The order of the low levels of CHeH⁷⁺ (isosceles triangle with apex angle 120°, R = 0.8 bohr)

Two electrons move in the continuum around fixed nuclei: C and He are each a distance R from H, at an angle of 120°, where R = 0.8. In atomic units Ĥ = h₁ + h₂ + 1/r₁₂, with h = −∇²/2 − 6/r_C − 1/r_H − 2/r_He. Energies omit the nuclear repulsion, 2/0.8 + 6/0.8 + 12/1.386 ≈ 18.66. The point group is Cs, with C at (0.39, 0, 0), H at (−0.35, −0.32, 0) and He at (−0.99, 0.16, 0). Levels are numbered 1¹A′, 2¹A′, … in each sector. How much of their order can be proved?

Bounds are rounded outwards (lower ones down, upper ones up). Gaps come from the printed numbers.

The states of h below −1.88 are counted by the eigenvalues above 1 of its Birman–Schwinger kernel. Expanding that in 1950 Sturmians, with a bound on the rest, shows that eigenvalue number 31 is at most 0.984, so there are only 30: 20×a′ + 10×a″. Gaussian orbitals |i⟩ approximate those, and 11×a′ + 4×a″ more allow for correlation. Bounds on their residuals prove h ≥ Σ eᵢ|i⟩⟨i| − 1.88(1 − P), where P projects on all 45. These are the main ones used below, with their radius about the centre of charge, their mean inverse distance from each kind of centre (which shows where they sit) and their e:

orbital | √⟨r²⟩ | ⟨1/r_C⟩ | ⟨1/r_H⟩ | ⟨1/r_He⟩ | e
1a′ | 0.476 | 6.01 | 1.27 | 0.73 | −20.770
2a′ | 0.785 | 1.37 | 2.01 | 1.53 | −8.757
3a′ | 0.892 | 1.51 | 1.22 | 0.85 | −7.045
1a″ | 0.889 | 1.56 | 1.09 | 0.73 | −6.920
4a′ | 1.2 | 1.58 | 0.81 | 0.56 | −6.344
5a′ | 1.1 | 1.18 | 1.15 | 1.87 | −5.883

Without repulsion a configuration has its bare energy, the sum of its e. A state with an electron outside P is only known to lie above −20.770 − 1.88 = −22.650, a ceiling on every bound from these orbitals. Bazley's projection restores part of the repulsion: by Cauchy–Schwarz, 1/r₁₂ is at least the operator that is (Q r₁₂ Q)⁻¹ on a set Q of configurations and 0 elsewhere, so that replacement lowers every level. Here Q holds all 2025 products, and the true Ĥ in the same space gives upper bounds (28 s). Each gap is relative to the level's distance below the one-electron ion at −20.705.

level | leading configuration (uncertified) | its bare energy | lower | upper | gap
1¹A′ | (1a′)² 99% | −20.770 − 20.770 = −41.540 | −38.206 | −37.812 | 2.3%
1³A′ | 1a′ 2a′ 98% | −20.770 − 8.757 = −29.527 | −28.408 | −28.322 | 1.1%
2¹A′ | 1a′ 2a′ 96% | −20.770 − 8.757 = −29.527 | −28.301 | −28.187 | 1.5%
2³A′ | 1a′ 3a′ 96% | −20.770 − 7.045 = −27.815 | −26.531 | −26.449 | 1.4%
3¹A′ | 1a′ 3a′ 94% | −20.770 − 7.045 = −27.815 | −26.415 | −26.309 | 1.9%
1³A″ | 1a′ 1a″ 98% | −20.770 − 6.920 = −27.690 | −26.367 | −26.286 | 1.5%
1¹A″ | 1a′ 1a″ 96% | −20.770 − 6.920 = −27.690 | −26.243 | −26.135 | 2.0%
3³A′ | 1a′ 4a′ 95% | −20.770 − 6.344 = −27.114 | −25.901 | −25.820 | 1.6%
4¹A′ | 1a′ 4a′ 95% | −20.770 − 6.344 = −27.114 | −25.739 | −25.623 | 2.4%
4³A′ | 1a′ 5a′ 93% | −20.770 − 5.883 = −26.653 | −25.656 | −25.551 | 2.2%
5¹A′ | 1a′ 5a′ 92% | −20.770 − 5.883 = −26.653 | −25.540 | −25.400 | 3.0%

The same calculation puts every other level at −24.401 or above, so exactly 6·1 + 5·3 = 21 states lie lower, counting each level's spin and spatial degeneracy. The proved order is 1¹A′ < 1³A′ < 2¹A′ < 2³A′ < {3¹A′, 1³A″} < 1¹A″ < 3³A′ < {4¹A′, 4³A′} < 5¹A′, with overlapping enclosures in braces.

Separate Temple–Lehmann bounds with correlated Gaussians, listed only where they beat Bazley's and at least halve the gap, narrow 1¹A′ to [−37.8243607, −37.8243168], 1³A′ to [−28.325362, −28.324568], 2³A′ to [−26.480, −26.451], 1³A″ to [−26.28981, −26.28855] and 3³A′ to [−25.844, −25.822]. That sharpens the order to 1¹A′ < 1³A′ < 2¹A′ < 2³A′ < 3¹A′ < 1³A″ < 1¹A″ < 3³A′ < {4¹A′, 4³A′} < 5¹A′.

Where one configuration makes up at least half of both a triplet and a singlet of the same symmetry, the best of these enclosures test Hund's rule. The means are those of the pure configuration in each spin:

configuration | levels | ⟨r₁₂⟩ | ⟨1/r₁₂⟩ | singlet − triplet | lower level
1a′ 2a′ | 1³A′, 2¹A′ | 1.00, 0.972 | 1.18, 1.37 | [0.023568, 0.138362] | triplet
1a′ 3a′ | 2³A′, 3¹A′ | 0.887, 0.842 | 1.37, 1.58 | [0.036, 0.171] | triplet
1a′ 1a″ | 1³A″, 1¹A″ | 0.858, 0.810 | 1.40, 1.63 | [0.04555, 0.15481] | triplet
1a′ 4a′ | 3³A′, 4¹A′ | 0.937, 0.907 | 1.28, 1.54 | [0.083, 0.221] | triplet
1a′ 5a′ | 4³A′, 5¹A′ | 1.28, 1.26 | 1.00, 1.17 | [0.011, 0.256] | triplet